The order of the low levels of LiHeH⁴⁺ (line with spacings R and 5R/4, R = 1.25 bohr)

Two electrons move in the continuum around fixed nuclei: He, H and Li lie on a line in that order, with spacings R and 5R/4, where R = 1.25. In atomic units Ĥ = h₁ + h₂ + 1/r₁₂, with h = −∇²/2 − 2/r_He − 1/r_H − 3/r_Li. Energies omit the nuclear repulsion, 2/1.25 + 3/1.5625 + 6/2.8125 ≈ 5.653. The point group is C∞v, of whose rotations about the z axis only multiples of 45° are used to sort the states. Levels are numbered 1¹Σ⁺, 2¹Σ⁺, … in each sector. How much of their order can be proved?

Bounds are rounded outwards (lower ones down, upper ones up). Gaps come from the printed numbers.

The states of h below −0.87 are counted by the eigenvalues above 1 of its Birman–Schwinger kernel. Expanding that in 1950 Sturmians, with a bound on the rest, shows that eigenvalue number 29 is at most 0.978, so there are only 28: 10×σ + 5×π + 3×δ + φ. Gaussian orbitals |i⟩ approximate those, and 3×π + 5×σ + δ more allow for correlation. Bounds on their residuals prove h ≥ Σ eᵢ|i⟩⟨i| − 0.87(1 − P), where P projects on all 41. These are the main ones used below, with their radius about the centre of charge, their mean inverse distance from each kind of centre (which shows where they sit) and their e:

orbital | √⟨r²⟩ | ⟨1/r_He⟩ | ⟨1/r_H⟩ | ⟨1/r_Li⟩ | e
1σ | 1.29 | 0.36 | 0.66 | 2.98 | −5.878
2σ | 1.51 | 1.72 | 1.10 | 0.46 | −4.040
3σ | 1.41 | 1.06 | 1.17 | 0.75 | −3.005
1π | 1.73 | 0.45 | 0.66 | 0.73 | −2.434
4σ | 2.4 | 0.31 | 0.45 | 0.79 | −2.075
2π | 2.2 | 0.60 | 0.57 | 0.53 | −1.901
5σ | 2.6 | 0.54 | 0.64 | 0.48 | −1.771

Without repulsion a configuration has its bare energy, the sum of its e. A state with an electron outside P is only known to lie above −5.878 − 0.87 = −6.748, a ceiling on every bound from these orbitals. Bazley's projection restores part of the repulsion: by Cauchy–Schwarz, 1/r₁₂ is at least the operator that is (Q r₁₂ Q)⁻¹ on a set Q of configurations and 0 elsewhere, so that replacement lowers every level. Here Q holds all 1681 products, and the true Ĥ in the same space gives upper bounds (33 s). Each gap is relative to the level's distance below the one-electron ion at −5.867.

level | leading configuration (uncertified) | its bare energy | lower | upper | gap
1¹Σ⁺ | (1σ)² 93% | −5.878 − 5.878 = −11.756 | −10.199 | −10.040 | 3.8%
1³Σ⁺ | 1σ 2σ 98% | −5.878 − 4.040 = −9.918 | −9.495 | −9.479 | 0.44%
2¹Σ⁺ | 1σ 2σ 94% | −5.878 − 4.040 = −9.918 | −9.472 | −9.447 | 0.70%
2³Σ⁺ | 1σ 3σ 97% | −5.878 − 3.005 = −8.883 | −8.283 | −8.260 | 0.96%
3¹Σ⁺ | 1σ 3σ 92% | −5.878 − 3.005 = −8.883 | −8.191 | −8.138 | 2.3%
1³Π | 1σ 1π 88% | −5.878 − 2.434 = −8.312 | −7.725 | −7.707 | 0.98%
1¹Π | 1σ 1π 81% | −5.878 − 2.434 = −8.312 | −7.699 | −7.676 | 1.3%
3³Σ⁺ | 1σ 4σ 76% | −5.878 − 2.075 = −7.953 | −7.405 | −7.385 | 1.3%
4¹Σ⁺ | 1σ 4σ 52% | −5.878 − 2.075 = −7.953 | −7.374 | −7.346 | 1.9%
2³Π | 1σ 2π 84% | −5.878 − 1.901 = −7.779 | −7.291 | −7.265 | 1.9%
2¹Π | 1σ 2π 75% | −5.878 − 1.901 = −7.779 | −7.256 | −7.218 | 2.8%
4³Σ⁺ | 1σ 5σ 64% | −5.878 − 1.771 = −7.649 | −7.235 | −7.214 | 1.6%
5¹Σ⁺ | 1σ 5σ 41% | −5.878 − 1.771 = −7.649 | −7.204 | −7.165 | 3.0%

The same calculation puts every other level at −7.130 or above, so exactly 5·1 + 2·2 + 4·3 + 2·6 = 33 states lie lower, counting each level's spin and spatial degeneracy. The proved order is 1¹Σ⁺ < 1³Σ⁺ < 2¹Σ⁺ < 2³Σ⁺ < 3¹Σ⁺ < 1³Π < 1¹Π < 3³Σ⁺ < 4¹Σ⁺ < 2³Π < {2¹Π, 4³Σ⁺} < 5¹Σ⁺, with overlapping enclosures in braces.

Separate Temple–Lehmann bounds with correlated Gaussians narrow 1¹Σ⁺ to [−10.0515599, −10.0515175], 1³Σ⁺ to [−9.4794641, −9.4794213] and 1³Π to [−7.709401, −7.708599].

Where one configuration makes up at least half of both a triplet and a singlet of the same symmetry, the best of these enclosures test Hund's rule. The means are those of the pure configuration in each spin:

configuration | levels | ⟨r₁₂⟩ | ⟨1/r₁₂⟩ | singlet − triplet | lower level
1σ 2σ | 1³Σ⁺, 2¹Σ⁺ | 2.50, 2.48 | 0.440, 0.469 | [0.0074213, 0.0324641] | triplet
1σ 3σ | 2³Σ⁺, 3¹Σ⁺ | 1.99, 1.91 | 0.625, 0.761 | [0.069, 0.145] | triplet
1σ 1π | 1³Π, 1¹Π | 1.80, 1.72 | 0.668, 0.763 | [0.009599, 0.033401] | triplet
1σ 4σ | 3³Σ⁺, 4¹Σ⁺ | 1.90, 1.85 | 0.628, 0.755 | [0.011, 0.059] | triplet
1σ 2π | 2³Π, 2¹Π | 2.52, 2.48 | 0.498, 0.547 | [0.009, 0.073] | triplet